An expectation value from energy bounds for a linear-plus-quadratic potential in five dimensions

(a) A particle in five dimensions has H = −∇² + V with V = r²/2 − r/4 (ħ²/2m = 1). E₀ is its lowest energy. Enclose ⟨r⟩₀, the average in the eigenstate of energy E₀.
(b) As in (a), with V = r² − r/4.
(c) As in (a), with V = 9r² − r/4.

Bounds are rounded outwards (lower ones down, upper ones up). Gaps and percentages come from the rounded numbers as printed.

(a) The ground state has no node, so work among radial states. Here ∇²ψ = ψ″ + 4ψ′/r, with weight r⁴.

If H + λO ≥ e, then E₀ + λ⟨O⟩₀ ≥ e. With an upper bound on E₀, each sign of λ bounds ⟨O⟩₀ from one side. Here O = r. The state ψ = e^(−a²r²/2) has ⟨rⁿ⁺²⟩/⟨rⁿ⟩ = (n + 5)/(2a²) and ⟨r⟩ = 8/(3√π·a), and kinetic energy 5a²/2. So ⟨H⟩ = 5a²/2 + 5/(4a²) − 2/(3√π·a), which has a minimum near a = 0.814, and a = 13/16 gives E₀ ≤ 845/512 + 320/169 − 32/(39√π) < 3.0810. That decimal is used below.

For real W(r), integrating ‖ψ′ + Wψ‖² by parts gives H = A†A + U, with A = d/dr + W and U = V + div W − W², where div W = W′ + 4W/r (it is enough to treat ψ that vanish near r = 0). As A†A ≥ 0, H ≥ inf U, and a number lies under U if the difference can be written with no negative term.

With λ = 1, V becomes r²/2 + 3r/4. For W = 7r/10 + 1/4,
  div W = 7/2 + 1/r and W² = 49r²/100 + 7r/20 + 1/16
  U = r²/100 + 2r/5 + 55/16 + 1/r
  r(U − 189/40) = r³/100 + 2r²/5 − 103r/80 + 1 = (r − 3/2)²(r/100 + 39/100) + (1/25)(r − 7/4)² ≥ 0
so H + O ≥ 189/40 = 4.725. Hence ⟨O⟩₀ ≥ (189/40 − 3.081) = 411/250 = 1.644.

With λ = −1/3, V becomes r²/2 − 7r/12. For W = 3r/5,
  div W = 3 and W² = 9r²/25
  U = 7r²/50 − 7r/12 + 3
  U − 689/288 = 7r²/50 − 7r/12 + 175/288 = (7/50)(r − 25/12)² ≥ 0
so H − (1/3)O ≥ 689/288 > 2.392. Hence ⟨O⟩₀ ≤ (689/288 − 3.081)/(−1/3) = 24791/12000 < 2.066.

So 1.644 ≤ ⟨r⟩₀ ≤ 2.066, a gap of 71% of the observable's standard deviation (0.593). Numerically (uncertified) ⟨r⟩₀ ≈ 1.8499. On the same scale the lower bound misses it by 35%, and the upper by 36%.

(b) The state ψ = e^(−a²r²/2) has ⟨rⁿ⁺²⟩/⟨rⁿ⟩ = (n + 5)/(2a²) and ⟨r⟩ = 8/(3√π·a), and kinetic energy 5a²/2. So ⟨H⟩ = 5a²/2 + 5/(2a²) − 2/(3√π·a), which has a minimum near a = 0.981, and a = 39/40 gives E₀ ≤ 1521/640 + 4000/1521 − 80/(117√π) < 4.621. That decimal is used below.

With λ = 1/2, V becomes r² + r/4. For W = r + 1/15,
  div W = 5 + 4/(15r) and W² = r² + 2r/15 + 1/225
  U = 7r/60 + 1124/225 + 4/(15r)
  r(U − 4811/900) = 7r²/60 − 7r/20 + 4/15 = (7/60)(r − 3/2)² + 1/240 ≥ 0
so H + (1/2)O ≥ 4811/900 > 5.345. Hence ⟨O⟩₀ ≥ (4811/900 − 4.621)/(1/2) = 6521/4500 > 1.449.

With λ = −1/2, V becomes r² − 3r/4. For W = 7r/8,
  div W = 35/8 and W² = 49r²/64
  U = 15r²/64 − 3r/4 + 35/8
  U − 151/40 = 15r²/64 − 3r/4 + 3/5 = (15/64)(r − 8/5)² ≥ 0
so H − (1/2)O ≥ 151/40 = 3.775. Hence ⟨O⟩₀ ≤ (151/40 − 4.621)/(−1/2) = 423/250 = 1.692.

So 1.449 ≤ ⟨r⟩₀ ≤ 1.692, a gap of 49% of the observable's standard deviation (0.494). Numerically (uncertified) ⟨r⟩₀ ≈ 1.5343. On the same scale the lower bound misses it by 17%, and the upper by 32%.

(c) The state ψ = e^(−a²r²/2) has ⟨rⁿ⁺²⟩/⟨rⁿ⟩ = (n + 5)/(2a²) and ⟨r⟩ = 8/(3√π·a), and kinetic energy 5a²/2. So ⟨H⟩ = 5a²/2 + 45/(2a²) − 2/(3√π·a), which has a minimum near a = 1.73, and a = 43/25 gives E₀ ≤ 1849/250 + 28125/3698 − 50/(129√π) < 14.783. That decimal is used below.

With λ = 3, V becomes 9r² + 11r/4. For W = 3r + 1/4,
  div W = 15 + 1/r and W² = 9r² + 3r/2 + 1/16
  U = 5r/4 + 239/16 + 1/r
  r(U − 103/6) = 5r²/4 − 107r/48 + 1 = (5/4)(r − 107/120)² + 71/11520 ≥ 0
so H + 3O ≥ 103/6 > 17.166. Hence ⟨O⟩₀ ≥ (103/6 − 14.783)/3 = 7151/9000 > 0.794.

With λ = −3, V becomes 9r² − 13r/4. For W = 8r/3,
  div W = 40/3 and W² = 64r²/9
  U = 17r²/9 − 13r/4 + 40/3
  U − 477/40 = 17r²/9 − 13r/4 + 169/120 = (15/8)(r − 13/15)² + r²/72 ≥ 0
so H − 3O ≥ 477/40 = 11.925. Hence ⟨O⟩₀ ≤ (477/40 − 14.783)/(−3) = 1429/1500 < 0.953.

So 0.794 ≤ ⟨r⟩₀ ≤ 0.953, a gap of 56% of the observable's standard deviation (0.282). Numerically (uncertified) ⟨r⟩₀ ≈ 0.8719. On the same scale the lower bound misses it by 28%, and the upper by 29%.